Two-electron density-matrix bounds for singlet NiH₂ with Ni–H at 2.4 Å, (10e, 7o)

The model geometry, chosen for the singlet, is C2v, with these bond lengths in Å: each Ni–H 1.42. Angle: H1–Ni–H2 84°. From there Ni–H1 and Ni–H2 are set to 2.4 Å, the pieces moving rigidly. H is the Coulomb Hamiltonian of 10 electrons in the 7 natural orbitals of a ¹A₁ CASSCF/cc-pVDZ solution, with 10 inner orbitals (6 a₁, 2 b₁, 2 b₂) kept full. This finite model is defined by its integrals in double precision, and its lower bounds say nothing about the continuum.

Orbitals (C2v labels; main atomic weights):
1 (b₁), 2 (a₂), 3 (a₁): Ni 3d
4 (a₁): σ(Ni–H); H 1s 69%, Ni 4s 29%
5 (b₂): σ(Ni–H); Ni 3d 51%, H 1s 48%
6 (b₂): σ*(Ni–H); H 1s 50%, Ni 3d 49%
7 (a₁): σ*(Ni–H); Ni 4s 66%, H 1s 30%

The determinant Φ with occupations |2222200⟩ lies at −1507.6328 hartree. E is H's lowest singlet eigenvalue, in millihartree (mEh) from there, and −E will be called the correlation energy. How closely does each positivity condition bound E, and what does it forbid?

Energy bounds are rounded outwards (lower ones down, upper ones up). The gaps and percentages that follow come from the printed numbers, and are rounded down where marked ≥.

⟨H⟩ is linear in the one- and two-electron density matrices (the moments), so its minimum under conditions that every state obeys is a lower bound, here certified in interval arithmetic. The minimizing moments are called the optimum. With annihilators a, occupations n = a†a and their total N, ⟨B†B⟩ ≥ 0 for any linear combination B of monomials aa (D), a†a† (Q) or a†a (G). For aaa (T1) or a†aa (T2), the three-electron terms cancel in ⟨B†B + BB†⟩ ≥ 0. The moments are spin-invariant, and obey the sum rules ⟨X(N − 10)⟩ = ⟨XS_z⟩ = 0 for X = 1 or a†a. So the 10 electrons form 15 singlet and 30 triplet pairs, and the 4 holes 3 and 3. The 203 distinct moments fill blocks of these sizes.
operators | A₁ | A₂ | B₁ | B₂
D, Q, spin 0 | 11 | 5 | 5 | 7
D, Q, spin 1 | 4 | 5 | 5 | 7
G, spin 0 | 15 | 10 | 10 | 14
G, spin 1 | 15 | 10 | 10 | 14
T1, spin 1/2 | 30 | 26 | 26 | 30
T1, spin 3/2 | 6 | 10 | 10 | 9
T2, spin 1/2 | 93 | 79 | 79 | 92
T2, spin 3/2 | 36 | 36 | 36 | 39

H couples Φ by V = 232 mEh to a function with occupations |2222020⟩ that lies Δ = 149 above it, so those two alone reach about Δ/2 − √(V² + Δ²/4) = −169. Full CI (59 ¹A₁ functions) gives a state Ψ with the leading weights |2222200⟩ 0.556, |2222020⟩ 0.301, |2221111⟩ 0.104, |2220202⟩ 0.022, |2220022⟩ 0.015, |2220220⟩ 0.00049 and occupations 2.000, 2.000, 1.999, 1.821, 1.262, 0.740, 0.178. With such a weight, Φ may lie well above the Hartree–Fock determinant, which would make relative gaps look smaller. Ψ proves E ≤ −234.0314 and is numerically exact, so a lower bound's gap to that is its own slack. Among cheaper upper bounds, CISD (22 functions) gives −222.2 and CISDT (42 functions) gives −222.6.

In the ladder, Pauli caps each spin orbital at one electron. An eigenvalue is the least value of a condition's mean square over B with coefficients of norm 1, and the last column has those below −10⁻⁵ of the next two conditions, at each optimum.
conditions | E ≥ | gap | gap over −E | seconds | eigenvalues
D | −6502 | 6267.9686 | 2678% | 0.02 | Q −3.4, G −18
D+Pauli | −5720 | 5485.9686 | 2344% | 0.03 | Q −1.0, G −7.7
DQ | −605 | 370.9686 | 159% | 0.03 | G −0.84, T1 −0.50
DG | −304.5 | 70.4686 | 30% | 0.05 | Q −0.45, T1 −0.39
DQG | −237.50 | 3.4686 | 1.5% | 0.07 | T1 −0.016, T2 −0.028
DQG+T1 | −235.100 | 1.0686 | 0.46% | 0.1 | T2 −0.0038
DQG+T2 | −234.1964 | 0.1650 | 0.071% | 0.7 | T1 −0.0014
DQG+T1+T2 | −234.1066 | 0.0752 | 0.032% | 0.8 | –

D alone lets orbital 3 [Ni 3d] hold 4.41 electrons, and Pauli closes 12% of the D gap.

The D+Pauli optimum violates Q, for example on orbitals 3 [Ni 3d] and 5 [σ(Ni–H)]. For B = a†₃↑a†₅↑, B†B = (1−n₃↑)(1−n₅↑) = 1 − n₃↑ − n₅↑ + n₃↑n₅↑ has the rounded mean 0.000 in Ψ, but −0.998 in that optimum. In all, Q closes 93% of the D+Pauli gap. Imposing this inequality alone gains next to nothing. All of Q on these 2 orbitals gives E ≥ −5611, or 2.1% of the gain from Q.

The DQ optimum violates G, for example on orbitals 2 [Ni 3d], 4 [σ(Ni–H)] and 7 [σ*(Ni–H)]. Take B₁ = a†₂↑a₄↓ and B₂ = a†₂↑a₇↓.
rounded mean of | Ψ | DQ
B₁†B₁ = (1−n₂↑)n₄↓ = n₄↓ − n₂↑n₄↓ | 0.000 | 0.126
B₂†B₂ = (1−n₂↑)n₇↓ = n₇↓ − n₂↑n₇↓ | 0.000 | −0.008
B₁†B₂ = (1 − n₂↑)a†₄↓a₇↓ | 0.000 | −0.206
The last column's −0.008 for B₂ is already impossible, and the cross term makes it worse. For B = B₁ + B₂, ⟨B†B⟩ = 0.126 − 0.008 − 2×0.206 = −0.294, against 0.000 in Ψ. In all, G closes 99.1% of the DQ gap. Imposing this 2×2 block alone gains next to nothing. All of G on these 3 orbitals gains next to nothing.

The DG optimum violates Q, for example on orbitals 5 [σ(Ni–H)] and 6 [σ*(Ni–H)]. Take B₁ = a†₆↑a†₆↓ and B₂ = a†₅↑a†₅↓.
rounded mean of | Ψ | DG
B₁†B₁ = (1−n₆↑)(1−n₆↓) = 1 − n₆↑ − n₆↓ + n₆↑n₆↓ | 0.578 | 0.202
B₂†B₂ = (1−n₅↑)(1−n₅↓) = 1 − n₅↑ − n₅↓ + n₅↑n₅↓ | 0.317 | 0.138
B₁†B₂ = a₆↓a₆↑a†₅↑a†₅↓ = a†₅↑a†₅↓a₆↓a₆↑ | −0.427 | −0.293
In the last column the cross term's size exceeds the Cauchy–Schwarz limit √(0.202×0.138) = 0.167. For B = B₁ + B₂, ⟨B†B⟩ = 0.202 + 0.138 − 2×0.293 = −0.246, against 0.041 in Ψ. In all, Q closes 95% of the DG gap. Imposing this 2×2 block alone gives E ≥ −303.5, or 1.5% of the gain from Q. All of Q on these 2 orbitals gives E ≥ −295.6, or 13% of that gain.

The DQG optimum violates T1, for example on orbitals 4, 5 [σ(Ni–H)] and 6, 7 [σ*(Ni–H)]. Take B₁ = a₆↑a₅↓a₅↑ and B₂ = a₇↓a₅↑a₄↑ (braces are anticommutators).
rounded mean of | Ψ | DQG
{B₁†, B₁} = n₅↑n₅↓n₆↑ + (1−n₅↑)(1−n₅↓)(1−n₆↑) = 1 − n₅↑ − n₅↓ − n₆↑ + n₅↑n₅↓ + n₅↑n₆↑ + n₅↓n₆↑ | 0.002 | 0.007
{B₂†, B₂} = n₄↑n₅↑n₇↓ + (1−n₄↑)(1−n₅↑)(1−n₇↓) | 0.012 | 0.000
{B₁†, B₂} = −[n₅↑ + (1−n₅↑)]a†₅↓a†₆↑a₇↓a₄↑ = −a†₅↓a†₆↑a₇↓a₄↑ | 0.003 | 0.011
In the last column B₂ has a mean square of about zero, which by Cauchy–Schwarz leaves no room for such a cross term. For B = B₁ − B₂, ⟨B†B + BB†⟩ = 0.007 + 0.000 − 2×0.011 = −0.015, against 0.008 in Ψ. In all, T1 closes 69% of the DQG gap. Imposing this 2×2 block alone gives E ≥ −237.29, or 8.8% of the gain from T1. All of T1 on these 4 orbitals gives E ≥ −235.416, or 87% of that gain.

The DQG optimum violates T2, for example on orbitals 4, 5 [σ(Ni–H)] and 6, 7 [σ*(Ni–H)]. Take B₁ = a†₇↓a₆↑a₅↑ and B₂ = a†₅↓a₅↑a₄↑.
rounded mean of | Ψ | DQG
{B₁†, B₁} = n₅↑n₆↑(1−n₇↓) + (1−n₅↑)(1−n₆↑)n₇↓ = n₇↓ + n₅↑n₆↑ − n₅↑n₇↓ − n₆↑n₇↓ | 0.001 | 0.004
{B₂†, B₂} = n₄↑n₅↑(1−n₅↓) + (1−n₄↑)(1−n₅↑)n₅↓ | 0.012 | 0.002
{B₁†, B₂} = −[n₅↑ + (1−n₅↑)]a†₅↓a†₆↑a₇↓a₄↑ = −a†₅↓a†₆↑a₇↓a₄↑ | 0.003 | 0.011
In the last column the cross term's size exceeds the Cauchy–Schwarz limit √(0.004×0.002) = 0.003. For B = B₁ − B₂, ⟨B†B + BB†⟩ = 0.004 + 0.002 − 2×0.011 = −0.016, against 0.007 in Ψ. In all, T2 closes 95% of the DQG gap. Imposing this 2×2 block alone gives E ≥ −237.36, or 4.2% of the gain from T2. All of T2 on these 4 orbitals gives E ≥ −235.818, or 51% of that gain.

The DQG+T1 optimum violates T2, for example on orbitals 4, 5 [σ(Ni–H)] and 6, 7 [σ*(Ni–H)]. Take B₁ = a†₄↓a₇↑a₄↑, B₂ = a†₅↓a₅↑a₄↑, B₃ = a†₇↓a₆↑a₅↑ and B₄ = a†₄↓a₆↑a₅↑, with {B₁†, B₃} = 0.
rounded mean of | Ψ | DQG+T1
{B₁†, B₁} = n₄↑(1−n₄↓)n₇↑ + (1−n₄↑)n₄↓(1−n₇↑) = n₄↓ − n₄↑n₄↓ + n₄↑n₇↑ − n₄↓n₇↑ | 0.06909 | 0.06687
{B₂†, B₂} = n₄↑n₅↑(1−n₅↓) + (1−n₄↑)(1−n₅↑)n₅↓ | 0.01242 | 0.00909
{B₃†, B₃} = n₅↑n₆↑(1−n₇↓) + (1−n₅↑)(1−n₆↑)n₇↓ | 0.00146 | 0.00442
{B₄†, B₄} = (1−n₄↓)n₅↑n₆↑ + n₄↓(1−n₅↑)(1−n₆↑) | 0.00092 | 0.00379
{B₁†, B₂} = −[n₄↑ + (1−n₄↑)]a†₅↓a†₇↑a₅↑a₄↓ = −a†₅↓a†₇↑a₅↑a₄↓ | −0.00018 | −0.00102
{B₁†, B₄} = [(1−n₄↓) + n₄↓]a†₄↑a†₇↑a₆↑a₅↑ = a†₄↑a†₇↑a₆↑a₅↑ | −0.00701 | −0.01119
{B₂†, B₃} = −[n₅↑ + (1−n₅↑)]a†₄↑a†₇↓a₆↑a₅↓ = −a†₄↑a†₇↓a₆↑a₅↓ | 0.00299 | 0.00413
{B₂†, B₄} = −[n₅↑ + (1−n₅↑)]a†₄↑a†₄↓a₆↑a₅↓ = −a†₄↑a†₄↓a₆↑a₅↓ | 0.00000 | −0.00016
{B₃†, B₄} = −[n₅↑n₆↑ − (1−n₅↑)(1−n₆↑)]a†₄↓a₇↓ = (1 − n₅↑ − n₆↑)a†₄↓a₇↓ | 0.00003 | 0.00297
For B = B₁ + 2B₂ − 4B₃ + 4B₄, the last column gives ⟨B†B + BB†⟩ = 0.06687 + 4×0.00909 + 16×0.00442 + 16×0.00379 − 4×0.00102 − 8×0.01119 − 16×0.00413 − 16×0.00016 − 32×0.00297 = −0.02269, against 0.05125 in Ψ. In all, T2 closes 93% of the DQG+T1 gap. Imposing this 4×4 block alone gives E ≥ −235.093, or 0.7% of the gain from T2. All of T2 on these 4 orbitals gives E ≥ −234.856, or 25% of that gain.

The optima's moments, here and above, are uncertified. In this selection, n with no arrow counts both spins, and S is an orbital's spin.
rounded mean of | Ψ | DQG+T1+T2 | DQG+T1 | DQG | DQ
n₁ | 2.000 | 1.999 | 1.994 | 1.988 | 1.573
n₂ | 2.000 | 1.999 | 1.992 | 1.984 | 1.448
n₃ | 1.999 | 1.999 | 1.997 | 1.996 | 1.974
n₄ | 1.821 | 1.821 | 1.819 | 1.815 | 1.678
n₅ | 1.262 | 1.264 | 1.289 | 1.319 | 1.055
n₆ | 0.740 | 0.739 | 0.727 | 0.695 | 0.954
n₇ | 0.178 | 0.179 | 0.182 | 0.202 | 1.317
a†₆↑a†₆↓a₅↓a₅↑ | −0.427 | −0.427 | −0.423 | −0.414 | −0.418
a†₇↑a†₇↓a₄↓a₄↑ | −0.177 | −0.179 | −0.179 | −0.184 | −0.001
a†₆↑a†₆↓a₄↓a₄↑ | −0.018 | −0.018 | −0.029 | −0.062 | 0.020
S₆·S₇ | −0.060 | −0.059 | −0.061 | −0.068 | −0.071
S₄·S₆ | −0.044 | −0.043 | −0.035 | −0.019 | −0.042

So −234.1066 ≤ E ≤ −234.0314. CISD provably holds at least 222.2/237.50 ≥ 93.5% of the correlation energy by DQG, and 222.2/234.1066 ≥ 94.9% by DQG+T1+T2.